The ground-state spin of spins 2 and 5/2 on an elongated hexagonal pyramid

Sites 1…6, 8, 10, 12 have spin s = 2; sites 7, 9, 11, 13 have spin s = 5/2. H = Σ J Sᵢ·Sⱼ over 24 bonds:
J = 3 on 1–2, 1–6, 2–3, 2–8, 3–4, 4–5, 4–10, 5–6, 6–12
J = 1 on 1–7, 1–13, 2–13, 3–9, 3–13, 4–13, 5–11, 5–13, 6–13, 7–8, 7–12, 8–9, 9–10, 10–11, 11–12
Without diagonalizing, which total spin from 0 to 28 has the least energy E(S)? M is the total Sᶻ.

Bounds, including those in the coupled state's steps, are rounded outwards (lower ones down, upper ones up). Differences and the percentage come from the printed bounds.

Lieb–Mattis fails on the loop 1–2–13–1, with its 3 antiferromagnetic bonds. A best collinear state turns 2, 4, 6, 7, 9, 11 down and frustrates 1–13, 3–13, 5–13, for an energy −183 + 2×15 = −153 and |M| = 1. Others tie with it at |M| = 4.

S(A) sums the spins on the sites A, and a ⊗ b → c gives the sizes of two spins and of their sum. In a coupled state Sᵢ acts as gᵢS(A) (projection theorem), with g = 1 at first. Joining A to B adds the energy K times the product S(A)·S(B), where K = Σ J gᵢgⱼ over the bonds between them:
  Align S(1,5) to 4: g = 1/2.
  Align S(2,7,9) to 7: g = 2/7 for s = 2 and 5/14 for s = 5/2.
  Align S(3,10) to 4: g = 1/2.
  Align S(4,11) to 9/2: g = 4/9 for s = 2 and 5/9 for s = 5/2.
  S(2,7,9) with S₈, 7 ⊗ 2 → 5: product (30 − 56 − 6)/2 = −16, K = 3×(2/7) + 2×1×(5/14) = 11/7, energy −176/7; g scales by (56 − 16)/30 = 4/3 and −1/3.
  S(2,7,8,9) with S(4,11), 5 ⊗ 9/2 → 19/2: product (99.75 − 30 − 24.75)/2 = 22.5, K = 0, energy 0; g scales by (30 + 22.5)/99.75 = 10/19 and 9/19.
  S(2,4,7,8,9,11) with S(3,10), 19/2 ⊗ 4 → 11/2: product (35.75 − 99.75 − 20)/2 = −42, K = 3×(80/399)×(1/2) + 2×3×(4/19)×(1/2) + 2×1×(100/399)×(1/2) + 1×(5/19)×(1/2) = 1049/798, energy −1049/19; g scales by (99.75 − 42)/35.75 = 21/13 and −8/13.
  S(2,3,4,7…11) with S₆, 11/2 ⊗ 2 → 15/2: product (63.75 − 35.75 − 6)/2 = 11, K = 0, energy 0; g scales by (35.75 + 11)/63.75 = 11/15 and 4/15.
  S(2,3,4,6…11) with S₁₂, 15/2 ⊗ 2 → 11/2: product (35.75 − 63.75 − 6)/2 = −17, K = 3×(4/15) + 1×(220/741) + 1×(77/247) = 5219/3705, energy < −23.946; g scales by (63.75 − 17)/35.75 = 17/13 and −4/13.
  S(1,5) with S(2,3,4,6…12), 4 ⊗ 11/2 → 3/2: product (3.75 − 20 − 35.75)/2 = −26, K = 3×(2992/9633)×(1/2) + 2×3×(68/195)×(1/2) + 1×(3740/9633)×(1/2) + 3×(5236/16055)×(1/2) + 1×(1309/3211)×(1/2) > 2.39920, energy < −62.379; g scales by (20 − 26)/3.75 = −8/5 and 13/5.
  S(1…12) with S₁₃, 3/2 ⊗ 5/2 → 1: product (2 − 3.75 − 8.75)/2 = −5.25, K = 2×1×(−4/5) + 1×(2992/3705) + 1×(−748/975) + 1×(5236/6175) + 1×(68/75) = 1204/6175, energy < −1.023.
So min E ≤ −176/7 − 1049/19 − 23.946 − 62.379 − 1.023 < −167.70, with S = 1. A matrix-product state certifies E(2) ≤ −173.91. Any sector with a lower bound above that is out.

Split H − 6M into solvable pieces and their symmetry images, whose minima add up to a lower bound. M′ is a piece's own M:
  0.5 S₇·S₈ − M′ is least at 5/2 ⊗ 2 → 3/2: 0.5×(−5.5) − 1×(3/2) = −4.25; likewise S₇·S₁₂, S₈·S₉, S₉·S₁₀, S₁₀·S₁₁ and S₁₁·S₁₂
  2 S₂·S(1,3,8) is least at 2 ⊗ 6 → 4: 2×(−14) = −28; likewise S₄·S(3,5,10) and S₆·S(1,5,12)
  0.25 S(1,2,13)² − M′ is least at spin 3/2: 0.25×3.75 − 1×(3/2) = −0.5625; likewise S(1,6,13)², S(2,3,13)², S(3,4,13)², S(4,5,13)² and S(5,6,13)²
  0.5 S(1,8)·S(2,7) − 2M′ is least at 4 ⊗ 9/2 → 7/2: 0.5×(−14.5) − 2×(7/2) = −14.25 [6 images]
Bonds in several pieces get their full J: 2 + 2×0.5 = 3 on 1–2, 2–8; 2×0.5 = 1 on 1–7, 1–13, 2–13, 7–8 (and bonds equivalent by symmetry). The pieces' fields total 2×2 + 2×1 = 6 on 1…12; 6×1 = 6 on 13. Subtract the squares' s(s+1) terms, 31.125. The sum is −6×4.25 − 3×28 − 6×0.5625 − 6×14.25 − 31.125 = −229.5, so at M = S, E(S) ≥ −229.5 + 6S. That reaches −173.91 at S ≈ 9.27, and excludes S ≥ 10.

A moment bound minimizes ⟨H⟩ requiring only ⟨O†O⟩ ≥ 0 for spin polynomials O of a given degree (at degree 3, scalars and vectors on connected sites), and that S² acts as S(S+1) in the moments used. Optimality adds two facts about a sector's lowest state: ⟨[H, Sᵢ·Sⱼ×Sₖ]⟩ = 0, and ⟨[O, [H, O]]⟩ ≥ 0 for O = Σ c Sᵢ·Sⱼ. Certified bounds on E(S) (costs are for S = 2), with a dash where one wasn't run:
S | multiplets | degree 1 (20 moments, <0.1 s) ≥ | degree 2 (602, 0.7 s) ≥ | + optimality (602, 1 s) ≥ | + degree 3 (3808, 25 s) ≥ | trial ≤
0 | 2,906,751 | −227.73 | −173.24 | – | – | –
1 | 8,455,056 | −228.90 | −174.03 | −173.95 | −173.62 | −173.54
2 | 1.3×10⁷ | −229.19 | −174.45 | −174.37 | −174.00 | −173.91
3 | 1.7×10⁷ | −228.90 | −174.44 | −174.37 | −173.97 | −173.87
4 | 1.9×10⁷ | −227.78 | −173.81 | – | – | –
5 | 2.0×10⁷ | −225.68 | −171.31 | – | – | –
6 | 2.0×10⁷ | −222.72 | −168.04 | – | – | –
7 | 1.8×10⁷ | −218.98 | −164.02 | – | – | –
8 | 1.6×10⁷ | −214.47 | −159.26 | – | – | –
9 | 1.3×10⁷ | −209.21 | −153.75 | – | – | –
The spins not listed are already excluded.

Degree 1 removes none; degree 2 removes S = 0 and 4 to 9; optimality removes none; degree 3 removes S = 1. E(2) is enclosed to 0.09 (0.052% of 173.91). The bounds don't decide between S = 2 and 3. The trial energy for S = 3 is 0.04 above that for 2, and E(3) is enclosed to 0.1. The collinear 1 and 4 are ruled out.

Uncertified mean ⟨Sᶻᵢ⟩ at M = S = 2 in the last relaxation (trial state in brackets): −0.94 (−0.94) on {1,3,5}, 0.72 (0.73) on {2,4,6}, 1.17 (1.17) on {7,9,11}, −0.79 (−0.80) on {8,10,12}, 1.54 (1.53) on {13}. Over all sites they add up to M, apart from rounding.